Contact forces on a line: energy bounds for AAAAABB with masses 1 : 6

Particles on a continuous line, at zero total momentum, have H = Σpᵢ²/2mᵢ − Σgᵢⱼ δ(xᵢ − xⱼ), with ħ = 1, masses m_A = 1 and m_B = 6, and couplings g_AA = 0, g_AB = 1 and g_BB = 3. Like particles are bosons. Bound the bottom E of the spectrum of AAAAABB, and test its stability.

Bounds given as decimals are rounded outwards (lower ones down, upper ones up), and decimal values of ε down. Percentages come from the printed numbers.

Pairs. If the kinetic energy is shared out as Σaᵢⱼpᵢⱼ², with pᵢⱼ conjugate to xᵢ − xⱼ, each attractive pair contributes at least −g²/4a. With μ the reduced mass, the naive a = 1/(12μ) drops the pairs' overall motion, and Hall and Post's a = (mᵢ + mⱼ)/(2μΣm) does not. Their optimized version also mixes spectators' momenta into each pᵢⱼ (particles are numbered alphabetically). Percentages are gaps to the best upper bound, relative to its size.
The attractive pairs AB and BB get a = (7/72, 1/36) and E ≥ 10 × (−18/7) − 81 = −747/7 (387%), or a = (49/204, 2/17) and E ≥ 10 × (−51/49) − 153/8 ≥ −29.54 (35%). With p₁₆ = (p₁ − p₆)/2 − (225/496)(p₂ + p₃ + p₄ + p₅) − (119/248)p₇ and p₆₇ = (p₆ − p₇)/2, the shares can be a = (0.27488, 0.16554), rounded down, and E ≥ −22.69 (3.4%).

Orderings. Cut space into the orderings of the particles, and split each contact's g into shares y and y′ for the two orderings that meet there. In one ordering, give the particles numbers u that step up by y from left to right. Completing the squares |∂ᵢΨ + 2mᵢuᵢΨ|², with Σmu shifted to 0, absorbs those shares and leaves the energy ε = −2[Σmu² − (Σmu)²/Σm], so E ≥ min ε. One choice is y = g/2. Another is Barta's, 2mᵢuᵢ = −∂ᵢ ln ψ for ψ = exp(−Σκᵢⱼ|xᵢ − xⱼ|) with κ = μg, and then ε is ψ's local energy. Mirror images are counted together.
Here κ = 0 (AA), 6/7 (AB) and 9 (BB).
ordering | ε for y = g/2 | 2mu from ψ | its ε
AAAAABB | −417/17 | −12/7, −12/7, −12/7, −12/7, −12/7, −33/7, 93/7 | −2343/98
AAAABAB | −206/17 | −12/7, −12/7, −12/7, −12/7, −45/7, 0, 93/7 | −2355/98
AAAABBA | −467/17 | −12/7, −12/7, −12/7, −12/7, −45/7, 81/7, 12/7 | −2151/98
AAABAAB | −186/17 | −12/7, −12/7, −12/7, −57/7, 0, 0, 93/7 | −345/14
AAABABA | −230/17 | −12/7, −12/7, −12/7, −57/7, 0, 81/7, 12/7 | −2211/98
AAABBAA | −492/17 | −12/7, −12/7, −12/7, −57/7, 69/7, 12/7, 12/7 | −2055/98
AABAAAB | −162/17 | −12/7, −12/7, −69/7, 0, 0, 0, 93/7 | −2523/98
AABAABA | −202/17 | −12/7, −12/7, −69/7, 0, 0, 81/7, 12/7 | −2319/98
AABABAA | −14 | −12/7, −12/7, −69/7, 0, 69/7, 12/7, 12/7 | −309/14
ABAAAAB | −134/17 | −12/7, −81/7, 0, 0, 0, 0, 93/7 | −2679/98
ABAAABA | −10 | −12/7, −81/7, 0, 0, 0, 81/7, 12/7 | −2475/98
BAAAAAB | −6 | −93/7, 0, 0, 0, 0, 0, 93/7 | −2883/98
Halving is limited by AAABBAA, where u = (0, 0, 0, 1/2, 2, 5/2, 5/2) and E ≥ −2[38 − 20²/17] = −492/17 (32%). Barta's choice is limited by BAAAAAB, and gives E ≥ −2883/98 (34%).

Best shares. Maximizing min ε, with y + y′ ≥ g at each contact, is a convex problem, whose solution is rounded here. The last column compares its multipliers with the orderings' probabilities in the best one-term trial state, each rounded so that they add up to 1.
ordering | y | ε | probability
AAAAABB | 0, 0, 0, 0, 0.345, 1.5 | −21.97 | 0.061 / 0.048
AAAABAB | 0, 0, 0, 0.264, 0.655, 0.937 | −21.98 | 0.036 / 0.030
AAAABBA | 0, 0, 0, 0.276, 1.5, 0.063 | −21.97 | 0.229 / 0.220
AAABAAB | 0, 0, 0.188, 0.736, 0, 0.941 | −21.97 | 0.018 / 0.016
AAABABA | 0, 0, 0.197, 0.724, 0.865, 0.059 | −21.95 | 0.116 / 0.117
AAABBAA | 0, 0, 0.205, 1.5, 0.135, 0 | −21.97 | 0.397 / 0.421
AABAAAB | 0, 0.114, 0.812, 0, 0, 0.946 | −21.96 | 0.007 / 0.007
AABAABA | 0, 0.121, 0.803, 0, 0.872, 0.054 | −21.97 | 0.047 / 0.047
AABABAA | 0, 0.128, 0.795, 0.795, 0.128, 0 | −21.99 | 0.080 / 0.086
ABAAAAB | 0.043, 0.886, 0, 0, 0, 0.951 | −21.97 | 0.002 / 0.002
ABAAABA | 0.049, 0.879, 0, 0, 0.879, 0.049 | −21.99 | 0.007 / 0.006
BAAAAAB | 0.957, 0, 0, 0, 0, 0.957 | −21.99 | <0.001 / <0.001
So E ≥ −21.99, and with six decimals in y, E ≥ −21.966 (0.14%, 0.1 s).

Upper bounds. The state exp(−Σ c × gap between neighbours) is continuous if each rate c depends only on the two groups that the gap separates, and an ordering then has weight Π1/c, as does its mirror image.
Barta's ψ has c = 12/7 (A|AAAABB), 93/7 (B|AAAAAB), 24/7 (AA|AAABB), 93/7 (AB|AAAAB), 60/7 (BB|AAAAA), 36/7 (AAA|AABB), 93/7 (AAB|AAAB) and 48/7 (ABB|AAAA), and the weighted mean of its ε gives E ≤ −21.90. Rates (1.8, 13, 3.6, 13, 8.3, 5.3, 13, 6.9) give −21.912, and a sum of six such terms gives −21.935 (8.5 s).

Result. The same method bounds the fragments, whose energies are the break-up thresholds. For the whole cluster, −21.966 ≤ E ≤ −21.935. The thresholds obey E(AAAABB) ≥ −20.263, E(AAABB) + E(AA) ≥ −18.565, E(AABB) + E(AAA) ≥ −16.871 and E(AAAA) + E(ABB) ≥ −15.183, and the rest are no lower than the last, so AAAAABB is stable by at least 1.6.